Be₂⁷⁺ at a bond length of 5, lowest πg state: a moment bootstrap for the energy, and which identities to add

An electron moves around two fixed nuclei on the z axis: A, of charge 4, at z = −2.5, and B, of charge 4, at z = 2.5. Its distances are a from A and b from B. E is the lowest level with angular momentum 1 about the z axis that is odd in z. In atomic units, without the constant Coulomb energy between A and B,
  H = −∇²/2 + V, with V = −4/a − 4/b.
A large variational calculation gives E ≈ −2.79002 (computed), and the continuum for this symmetry starts at 0. The task is to prove a lower bound without a basis set.

Use the prolate spheroidal coordinates λ = (a + b)/5 and μ = (a − b)/5, and let p = λ² − μ², so that λ ≥ 1, −1 ≤ μ ≤ 1 and V = −16λ/(5p). The lowest state is unique and has no nodes beyond those that its symmetry forces, so it is χ times a function of λ and μ that is even in μ, where χ = (x + iy)z. As ∇²χ = 0, ∇²(χf) = χΔf, where Δf = ∇²f + 2∇χ·∇f/χ. Then
  |∇λ|² = 4(λ² − 1)/(25p), |∇μ|² = 4(1 − μ²)/(25p), ∇λ·∇μ = 0, Δλ = 24λ/(25p) − 8/(25λp), Δμ = 8/(25μp) − 24μ/(25p).

Let ψ be the lowest state, ⟨X⟩ the mean of X with weight |ψ|², and g = ∇ ln(ψ/χ). For any function f, ⟨f(H − E)⟩ = 0, which after integrating by parts reads
  ⟨f|g|²/2 + f(V − E) − Δf/4⟩ = 0.
For any vector field Y, integrating by parts gives
  ⟨Y·g + div Y/2⟩ = 0,
where div includes the weight |χ|², so that div(h∇v) = ∇h·∇v + hΔv. Here Y and ∇f must stay bounded near the charges, have no jumps, and grow at most like a power, so that no boundary term is left. The bootstrap keeps a few of these identities, forgets that they come from a wave function, and allows any probability distribution of the configuration and of g that satisfies them. The bound is the lowest energy of any allowed distribution. An identity that this distribution already satisfies can't improve it alone. One that it violates may not either, if other distributions tie with it. To prove a bound, add the identities with multipliers, so that f and Y become sums. Completing the square in g gives
  ⟨f(V − E) − Δf/4 + div Y/2 − |Y|²/(2f)⟩ ≤ 0, provided that f ≥ 0.
So if the function in these brackets is nowhere negative with E₀ in place of E, then (E − E₀)⟨f⟩ ≥ 0, and E ≥ E₀. “Proved” means that this was verified rigorously for all configurations by Bernstein subdivision. Proved bounds are rounded down, and the gaps and their percentages come from the bounds and E as printed. Limits are for ε → 0⁺, and a vanishing probability can still add to a mean that is large there. The distributions are rounded, so they meet even the kept identities only to within about 3% of their terms.

Each round scans a list of 26 simple identities for single additions, taking each f with its matching Y. It also looks for groups, by adding all the identities up to some degree and, if they gain, dropping the least useful in turn. It sets aside additions that gain too little, are numerically doubtful, or would bring more than 6 new identities or 17 in all. Of the rest it keeps the one with the largest estimate of ln(old gap/new gap)/(n + 1), even if another has a better bound. Here n is the number of identities added, and the gap is to the computed E. Any other additions shown are picked afterwards, and only if their bounds are worse and don't nearly tie. The tests on the distributions also come afterwards, and play no part in the choice.

Start with (1) and (2):
  (1) f = 1: ⟨|g|²⟩/2 − 16⟨λ/p⟩/5 − E = 0.
  (2) Y = ∇λ: ⟨∇λ·g⟩ + 12⟨λ/p⟩/25 − 4⟨1/(λp)⟩/25 = 0.
With f = 1 and Y = 10∇λ, E ≥ −8 is proved, which leaves a gap of 5.2 to the computed E.
The allowed distribution with the lowest energy is about this one (computed), which no wave function has:
  probability 1 at λ = 1/ε + 1, μ = 0 (far away, in the midplane), with g = −10∇λ
  probability 10ε at λ = 1 + ε, μ = 1 (at B), with g = −10∇λ

Round 1. Some of the candidate identities, tested on this distribution with E = −8:
  (3) Y = μ∇μ: ⟨μ∇μ·g⟩ + 6⟨1/p⟩/25 − 14⟨μ²/p⟩/25 = 0.
    Here the left side is 0 + 1.20 − 2.80 ≈ −1.60.
  (4) f = λ: ⟨λ|g|²⟩/2 + 2⟨1/(λp)⟩/25 − 6⟨λ/p⟩/25 − 16⟨λ²/p⟩/5 − E⟨λ⟩ = 0.
    Here the left side tends to +∞.
  (5) Y = λ∇λ: ⟨λ∇λ·g⟩ + 14⟨λ²/p⟩/25 − 6⟨1/p⟩/25 = 0.
    Here the left side tends to −∞.
  (6) Y = λμ∇μ: ⟨λμ∇μ·g⟩ + 6⟨λ/p⟩/25 − 14⟨λμ²/p⟩/25 = 0.
    Here the left side is 0 + 1.20 − 2.80 ≈ −1.60.
Adding identities to those kept so far would give (computed):
  (3): E ≥ −3.0
  (4) and (5): E ≥ −6.6
  (6): E ≥ −3.2
Keep (3). With f = 1 and Y = 6.11∇λ − 4.3μ∇μ, E ≥ −3.01 is proved, which leaves a gap of 0.22.
The allowed distribution with the lowest energy is about this one (computed), which no wave function has:
  probability 0.53 at λ = 8, μ = 1 (on the axis, 18 from B), with g = −6.11∇λ + 4.3∇μ
  probability 0.47 at λ = 1, μ = 0.83 (between A and B, 0.43 from B), with g = −6.11∇λ + 3.57∇μ

Round 2. Some of the candidate identities, tested on this distribution with E = −3.01:
  (7) f = λμ²: ⟨λμ²|g|²⟩/2 − 6⟨λ/p⟩/25 + 2⟨μ²/(λp)⟩/25 + 8⟨λμ²/p⟩/25 − 16⟨λ²μ²/p⟩/5 − E⟨λμ²⟩ = 0.
    Here the left side is 13.0 − 0.4 + 0.08 + 0.4 − 5.1 + 13.7 ≈ 21.7.
  (8) Y = λμ²∇λ: ⟨λμ²∇λ·g⟩ + 14⟨λ²μ²/p⟩/25 − 6⟨μ²/p⟩/25 = 0.
    Here the left side is −4.15 + 0.88 − 0.25 ≈ −3.52.
  (9) f = λ²: ⟨λ²|g|²⟩/2 + 6⟨1/p⟩/25 − 14⟨λ²/p⟩/25 − 16⟨λ³/p⟩/5 − E⟨λ²⟩ = 0.
    Here the left side is 102 + 0.4 − 1 − 19 + 104 ≈ 186.
  (10) Y = λ²∇λ: ⟨λ²∇λ·g⟩ + 16⟨λ³/p⟩/25 − 8⟨λ/p⟩/25 = 0.
    Here the left side is −33.2 + 3.7 − 0.5 ≈ −30.0.
  (11) f = λ³: ⟨λ³|g|²⟩/2 + 12⟨λ/p⟩/25 − 24⟨λ³/p⟩/25 − 16⟨λ⁴/p⟩/5 − E⟨λ³⟩ = 0.
    Here the left side is 811 + 0.8 − 6 − 115 + 818 ≈ 1509.
  (12) Y = λ³∇λ: ⟨λ³∇λ·g⟩ + 18⟨λ⁴/p⟩/25 − 2⟨λ²/p⟩/5 = 0.
    Here the left side is −265 + 26 − 0.8 ≈ −240.
  (4) as above.
    Here the left side is 13.1 + 0.1 − 0.4 − 6.6 + 14.2 ≈ 20.4.
Adding identities to those kept so far would give (computed):
  (7) and (8): E ≥ −2.986
  (9) and (10): E ≥ −2.874
  (11) and (12): E ≥ −2.877
  (4): E ≥ −2.871
Keep (4). With f = 1 + 0.08λ and Y = 6.78∇λ − 4.6μ∇μ, E ≥ −2.873 is proved, which leaves a gap of 0.083.
The allowed distribution with the lowest energy is about this one (computed), which no wave function has:
  probability 0.84 at λ = 1.305, μ = 0.83 (1.2 from B), with g = −6.14∇λ + 3.46∇μ
  probability 0.16 at λ = 1, μ = 0.82 (between A and B, 0.45 from B), with g = −6.28∇λ + 3.49∇μ

Round 3. Some of the candidate identities, tested on this distribution with E = −2.873:
  (13) Y = μ²∇λ: ⟨μ²∇λ·g⟩ + 12⟨λμ²/p⟩/25 − 4⟨μ²/(λp)⟩/25 = 0.
    Here the left side is −0.394 + 0.515 − 0.123 ≈ −0.002.
  (14) f = μ²: ⟨μ²|g|²⟩/2 − 6⟨1/p⟩/25 + 14⟨μ²/p⟩/25 − 16⟨λμ²/p⟩/5 − E⟨μ²⟩ = 0.
    Here the left side is 1.48 − 0.32 + 0.50 − 3.43 + 1.97 ≈ 0.20.
  (5) as above.
    Here the left side is −0.75 + 1.06 − 0.32 ≈ −0.01.
  (15) Y = λ²μ∇μ: ⟨λ²μ∇μ·g⟩ + 6⟨λ²/p⟩/25 − 14⟨λ²μ²/p⟩/25 = 0.
    Here the left side is 0.275 + 0.456 − 0.728 ≈ 0.003.
  (7) as above.
    Here the left side is 1.91 − 0.38 + 0.06 + 0.34 − 4.16 + 2.48 ≈ 0.25.
  (8) as above.
    Here the left side is −0.514 + 0.728 − 0.216 ≈ −0.002.
Adding identities to those kept so far would give (computed):
  (13) and (14): E ≥ −2.807
  (5): no gain (meaning under about 1% of what is left to gain)
  (15): no gain
  (7) and (8): E ≥ −2.813
Keep (13) and (14). Leaving one of them out would give, for example (computed):
  (13) alone: no gain
  (14) alone: E ≥ −2.854
With f = 1 + 0.1λ + 0.54μ² and Y = (6.96 + 3.1μ²)∇λ − 5.85μ∇μ, E ≥ −2.8067 is proved, which leaves a gap of 0.017.
The allowed distribution with the lowest energy is about this one (computed), which no wave function has:
  probability 0.71 at λ = 1.298, μ = 0.74 (1.4 from B), with g = −6.07∇λ + 3.04∇μ
  probability 0.15 at λ = 1, μ = 0.75 (between A and B, 0.63 from B), with g = −6.2∇λ + 3.13∇μ
  probability 0.14 at λ = 1.336, μ = 1 (on the axis, 0.84 from B), with g = −6.01∇λ + 3.5∇μ
  probability 0.22ε at λ = 1 + ε, μ = 1 (at B), with g = −6.13∇λ + 3.57∇μ

Round 4. Some of the candidate identities, tested on this distribution with E = −2.8067:
  (16) Y = μ³∇μ: ⟨μ³∇μ·g⟩ + 2⟨μ²/p⟩/5 − 18⟨μ⁴/p⟩/25 = 0.
    Here the left side is 0.087 + 0.329 − 0.421 ≈ −0.005.
  (11) as above.
    Here the left side is 4.29 + 0.72 − 2.15 − 8.94 + 5.72 ≈ −0.36.
  (12) as above.
    Here the left side is −1.23 + 2.01 − 0.73 ≈ 0.05.
  (17) f = μ⁴: ⟨μ⁴|g|²⟩/2 − 4⟨μ²/p⟩/5 + 36⟨μ⁴/p⟩/25 − 16⟨λμ⁴/p⟩/5 − E⟨μ⁴⟩ = 0.
    Here the left side is 0.88 − 0.66 + 0.84 − 2.24 + 1.12 ≈ −0.06.
  (18) Y = μ⁴∇λ: ⟨μ⁴∇λ·g⟩ + 12⟨λμ⁴/p⟩/25 − 4⟨μ⁴/(λp)⟩/25 = 0.
    Here the left side is −0.259 + 0.336 − 0.079 ≈ −0.002.
  (5) as above.
    Here the left side is −0.72 + 1.02 − 0.30 ≈ 0.00.
Adding identities to those kept so far would give (computed):
  (16): E ≥ −2.8053
  (11) and (12): no gain
  (17) and (18): E ≥ −2.7992
  (5): no gain
Keep (17) and (18). Leaving one of them out would give, for example (computed):
  (17) alone: E ≥ −2.8055
  (18) alone: no gain
With f = 1 + 0.11λ + 0.807μ² − 0.22μ⁴ and Y = (6.994 + 4.8μ² − 1.4μ⁴)∇λ − 6.294μ∇μ, E ≥ −2.7995 is proved, which leaves a gap of 0.0095.
The allowed distribution with the lowest energy is left out, because once rounded it would make an addition that gains look useless.

Round 5. Some of the candidate identities:
  (19) f = μ⁶: ⟨μ⁶|g|²⟩/2 − 42⟨μ⁴/p⟩/25 + 66⟨μ⁶/p⟩/25 − 16⟨λμ⁶/p⟩/5 − E⟨μ⁶⟩ = 0.
  (20) Y = μ⁶∇λ: ⟨μ⁶∇λ·g⟩ + 12⟨λμ⁶/p⟩/25 − 4⟨μ⁶/(λp)⟩/25 = 0.
Adding identities to those kept so far would give (computed):
  (5): E ≥ −2.7991
  (7) and (8): E ≥ −2.7990
  (16): E ≥ −2.7974
  (7), (9), (11), (16), (19) and (20): E ≥ −2.7911
  (6): no gain
Keep (7), (9), (11), (16), (19) and (20). Leaving one of them out would give, for example (computed):
  (7), (9), (11), (16) and (19) alone: E ≥ −2.7920
  (7), (9), (11), (16) and (20) alone: E ≥ −2.7923
With f = 1 + 0.7451λ − 0.373λ² + 0.7349μ² + 0.07λ³ − 0.05λμ² − 0.701μ⁴ + 0.21μ⁶ and Y = (9.1384 + 4μ² − 4.51μ⁴ + 1.4μ⁶)∇λ + (2.2μ³ − 8.704μ)∇μ, E ≥ −2.79114 is proved, which leaves a gap of 0.0011.
The allowed distribution with the lowest energy is left out, because once rounded it would make an addition that gains look useless.

Round 6. Some of the candidate identities:
  (21) Y = λ²μ²∇λ: ⟨λ²μ²∇λ·g⟩ + 16⟨λ³μ²/p⟩/25 − 8⟨λμ²/p⟩/25 = 0.
Adding identities to those kept so far would give (computed):
  (5): E ≥ −2.79096
  (10): E ≥ −2.79100
  (21): E ≥ −2.79085
Keep (21). With f = 1 + 0.99543λ − 0.503λ² + 0.935μ² + 0.09λ³ − 0.197λμ² − 0.782μ⁴ + 0.23μ⁶ and Y = (10.119 + 4.17μ² − 0.34λ²μ² − 4.6μ⁴ + 1.5μ⁶)∇λ + (2.6μ³ − 9.603μ)∇μ, E ≥ −2.79088 is proved, which leaves a gap of 0.00086.
One more round was tried, but did not end in a better proved bound.

With 15 identities, the gap is 0.017% of the first one, and 0.031% of the binding energy.